15 particles with the Coulomb repulsion 1/r in a periodic 3D cell

15 identical classical particles lie in a periodic cell of volume 15, which is a right prism over a 60° rhombus, with c/a = √(8/3). They and their images interact by v(r) = 1/r, in a uniform neutralizing background. Enclose e₀, the least value of the energy per particle e.

Bounds are rounded outwards (lower ones down, upper ones up). Gaps come from the printed bounds.

The edges are 2.197, 2.197, 3.588, and the wave exp(2πik·x) with indices (n₁ n₂ n₃) has k² = q/115.859, where q = 32n₁² + 32n₂² + 9n₃² − 32n₁n₂. Take Ewald's split v = s + w with s = erfc(√π r)/r, and let a hat denote the Fourier transform. Then e = b + ½ Σ s(r) + ½ Σ m ŵ(k). The first sum is over a particle's partners and images, averaged over particles, and the second over k ≠ 0, with m = |Σ exp(2πik·x)|²/225. The constant is b = [−ŝ(0) − w(0)]/2 = −1.5. Both sums are nonnegative, and a particle's own images give 4.97×10⁻⁸, so e₀ ≥ −1.5000.

A Bravais lattice fits if its reciprocal basis has integer indices with determinant ±15. The best found are:
basis | q | first three r (partners) | ½ Σ s | ½ Σ m ŵ | e, at most
(1 0 3) (1 2 −2) (1 −1 −2) | 113, 132, 132 | 0.946 (2), 1.053 (2), 1.135 (2) | 0.03549 | 0.03842 | −1.4260
(1 2 1) (2 1 −2) (1 −1 2) | 105, 132, 132 | 0.983 (4), 1.135 (2), 1.269 (6) | 0.03573 | 0.04013 | −1.4241
(1 −1 0) (2 2 1) (1 0 4) | 96, 137, 176 | 0.99 (2), 1.043 (2), 1.046 (2) | 0.0349 | 0.0426 | −1.4225
(1 −1 −1) (1 0 3) (2 2 −1) | 105, 113, 137 | 0.923 (2), 1.032 (2), 1.073 (2) | 0.0406 | 0.0450 | −1.4144
The best of 304 numerical descents is lower by 0.0086. A particle's nearest partners average 0.4 at 0.97, 0.8 at 1.00–1.01, 2.4 at 1.03–1.05, 2.4 at 1.10–1.11, 3.2 at 1.16–1.19 and 0.8 at 1.21, and its verified energy gives e₀ ≤ −1.4346.

Following Delsarte and Yudin, move a function g(x) = Σ g_k cos(2πk·x)/15 from the first sum to the second. Both stay nonnegative if g lies below s summed over images and g_k ≥ −ŵ(k), and the bound rises by [g₀ − g(0)]/2. Linear programs find g, and Taylor bounds on boxes prove the inequality. Gaps are relative to the 0.0654 between b and the upper bound. Unused waves have g_k = 0, so their ½ Σ m ŵ is dropped, which is listed for the best trial on the same scale. The relaxed (dual) optimum can give an unused wave an impossible m ≤ −0.002, and the first with k² < 5.5 is named.
q up to | waves | lower bound | gap | dropped | violated | seconds
41 | 22 | −1.4852 | 77% | 53% | m(1 1 2) = −0.24 | 0.2
81 | 36 | −1.4766 | 64% | 50% | m(2 1 1) = −0.25 | 0.3
137 | 96 | −1.4613 | 41% | 12% | m(2 2 3) = −0.15 | 0.5
272 | 244 | −1.4451 | 16% | under 0.1% | m(3 3 1) = −0.14 | 0.6
420 | 426 | −1.4446 | 15% | under 0.1% | m(4 2 3) = −0.015 | 1.0
560 | 686 | −1.4446 | 15% | under 0.1% | m(4 4 3) = −0.076 | 1.2
So −1.4446 ≤ e₀ ≤ −1.4346.

Some waves of the best certificate, with m averaged over those related by symmetry (uncertified; 0 means zero within the solvers' tolerance):
indices | number | q | k | ŵ | ŵ + g_k | m, relaxed | m, trial
(0 0 1) | 2 | 9 | 0.279 | 3.21 | 3.24 | 0 | 4×10⁻⁵
(1 1 0) | 6 | 32 | 0.526 | 0.484 | 0.479 | 0 | 0.0001
(0 0 2) | 2 | 36 | 0.557 | 0.386 | 0.378 | 0 | 3×10⁻⁷
(1 1 1) | 12 | 41 | 0.595 | 0.296 | 0.286 | 0 | 2×10⁻⁵
(1 1 2) | 12 | 68 | 0.766 | 0.0858 | 0.0681 | 0 | 0.00057
(0 0 3) | 2 | 81 | 0.836 | 0.0506 | 0.0314 | 0 | 0.032
(2 1 0) | 6 | 96 | 0.910 | 0.0284 | 0.0139 | 0 | 0.0092
(2 1 1) | 12 | 105 | 0.952 | 0.0204 | 0.00777 | 0 | 0.012
(1 1 3) | 12 | 113 | 0.988 | 0.0152 | 0.0034 | 0 | 0.049
(2 2 0) | 6 | 128 | 1.051 | 0.00896 | 0 | 0.096 | 0.0083
(2 1 2) | 12 | 132 | 1.067 | 0.00779 | 0 | 0.20 | 0.14
(2 2 1) | 12 | 137 | 1.087 | 0.00656 | 0 | 0.14 | 0.29
(0 0 4) | 2 | 144 | 1.115 | 0.00516 | 0 | 0.66 | 0.62
(2 2 2) | 12 | 164 | 1.190 | 0.00263 | 0 | 0.38 | 0.19
(1 1 4) | 12 | 176 | 1.233 | 0.00177 | 0 | 0.11 | 0.035
(2 1 3) | 12 | 177 | 1.236 | 0.00172 | 0 | 0.10 | 0.023
Over all waves, and from unrounded values, the trial's ½ Σ (ŵ + g_k) m is 49% of the gap, with 10% from (1 1 3), and its pairs' s − g is the rest.

The infinite bcc crystal has e = −1.4442. That lies within the enclosure, so no frustration is proved.